Enclosing the natural occupation numbers of benzonitrile

Benzonitrile, C₇H₅N, is the planar ring C(CN)–CH–CH–CH–CH–CH, numbered 1 to 6 in that order, with C7–N8 on C1. The ring atoms lie on a circle in the yz plane, with z pointing from its centre to C1 and numbers increasing from +z towards +y, and outside bonds are radial. Its bonds, and their symmetric copies, are C1–C2 = 1.41, C2–C3 = 1.40, C3–C4 = 1.40, C1–C7 = 1.44, C7–N8 = 1.16 and C–H = 1.09 Å. Ĥ is the Coulomb Hamiltonian of 8 π electrons (46 more are frozen) in 8 orbitals: π₁² π₂² π₃² π₄² of Hartree–Fock (RHF) in cc-pVDZ, and the 4 virtual π combinations closest to the STO-3G space. Its rounded integrals define a finite-basis problem, not the continuum one. Energies are in mEh, with totals counted from E(RHF) = −322.461 Eh. The Fock levels are π₁ −548 (24% on C1), π₂ −478 (34% on N8), π₃ −362, π₄ −355 (29% on C1), π₅ 165 (26% on C4), π₆ 212, π₇ 349 (31% on C7) and π₈ 465 (23% on C1). Percentages are uncertified weights of orbitals on atoms and, below, of vectors in excitations i → a of the RHF determinant (only the largest are listed).

ψ is the lowest of 924 ¹A₁ states (in C₂v), and n₁ ≥ … ≥ n₈ are the eigenvalues of its spin-summed one-electron density matrix. Given sharp floors L under its energy and β under the next level, bound them from the energies E and occupations of trial states φ: configuration interaction truncated by excitation rank. Bounds are rounded outwards. Widths are taken from the printed bounds; other table entries, intermediate steps and diagnostics use unrounded values.

As an exception, sums of occupations come from their rounded bounds. The margin (±) from Weyl's inequality is rounded up.

The second ¹A₁ level (20% π₂ → π₅), rounded down, is β = 257. A verified Cholesky factorization of Ĥ − β plus a rank-one term proves that only ψ lies below it (this step needs the whole matrix, and is not timed below). A converged Temple bound gives L ≈ −92.9863. By Eckart, the angle between φ and ψ has sin²θ ≤ (E − L)/(β − L). Half of any orbital's occupation is a probability, sin²α, and no measurement separates two states by more than their angle, so α moves by at most θ. By min–max this holds for each n_k.

CISD lies 7.6429 above L, so θ ≤ arcsin √(7.6429/349.986) ≈ 0.1484. Its n₅ = 0.0688 has α = 0.1865, so ψ's lies between 2 sin²(0.1865 − θ) and 2 sin²(0.1865 + θ), in [0.002, 0.216]. Its n₄ = 1.9365 has α = 1.3916, so ψ's lies between 2 sin²(1.3916 − θ) and 2 sin²(1.3916 + θ), in [1.793, 1.999]. Weyl's inequality with the trace distance gives only n₅ = 0.0688 ± 0.296, which does not even prove it positive. The last column divides by the uncertified true n₅ = 0.0888.
φ | dimension | ms to find φ | E − L | θ ≤ | true θ (uncertified) | n₄ of φ | of ψ | n₅ of φ | of ψ | width/n₅
RHF | 1 | <0.1 | 93.0 | 0.542 | 0.35 | 2 | [1.468, 2] | 0 | [0, 0.532] | 6.0
CISD | 87 | 2 | 7.64 | 0.149 | 0.082 | 1.9365 | [1.793, 1.999] | 0.0688 | [0.002, 0.216] | 2.4
CISDT | 299 | 10 | 6.57 | 0.138 | 0.073 | 1.9333 | [1.800, 1.996] | 0.0719 | [0.005, 0.208] | 2.3
CISDTQ | 625 | 110 | 0.223 | 0.0253 | 0.010 | 1.9179 | [1.896, 1.937] | 0.0879 | [0.068, 0.110] | 0.47
CISDTQ5 | 837 | 280 | 0.160 | 0.0214 | 0.0084 | 1.9177 | [1.899, 1.934] | 0.0881 | [0.071, 0.107] | 0.41
CISDTQ56 | 913 | 200 | 0.00118 | 0.00184 | 0.00059 | 1.9171 | [1.9155, 1.9186] | 0.0888 | [0.0872, 0.0903] | 0.035

With CISDTQ56's θ ≤ 0.00184:
occupation | φ's natural orbital | in φ | α | in ψ
n₁ | 91% π₁ | 1.9657 | 1.4396 | [1.9647, 1.9667]
n₂ | 90% π₂ | 1.9466 | 1.4066 | [1.9453, 1.9478]
n₃ | 100% π₃ | 1.9215 | 1.3714 | [1.9200, 1.9230]
n₄ | 100% π₄ | 1.9171 | 1.3657 | [1.9155, 1.9186]
n₅ | 100% π₅ | 0.0888 | 0.2123 | [0.0872, 0.0903]
n₆ | 100% π₆ | 0.0785 | 0.1994 | [0.0770, 0.0800]
n₇ | 94% π₇ | 0.0508 | 0.1601 | [0.0496, 0.0520]
n₈ | 94% π₈ | 0.0310 | 0.1249 | [0.0301, 0.0320]

The weak occupations, from n₅ on, add up to [0.243, 0.255], while 8 less the others gives [0.243, 0.255]. Between 0.02 and 1.98, a common rule for choosing active orbitals, lie n₁ to n₈, and provably no others. Lowering L by 0.1 would widen n₅ to [0.075, 0.104], by 1 to [0.050, 0.138] and by 10 to [0.004, 0.275].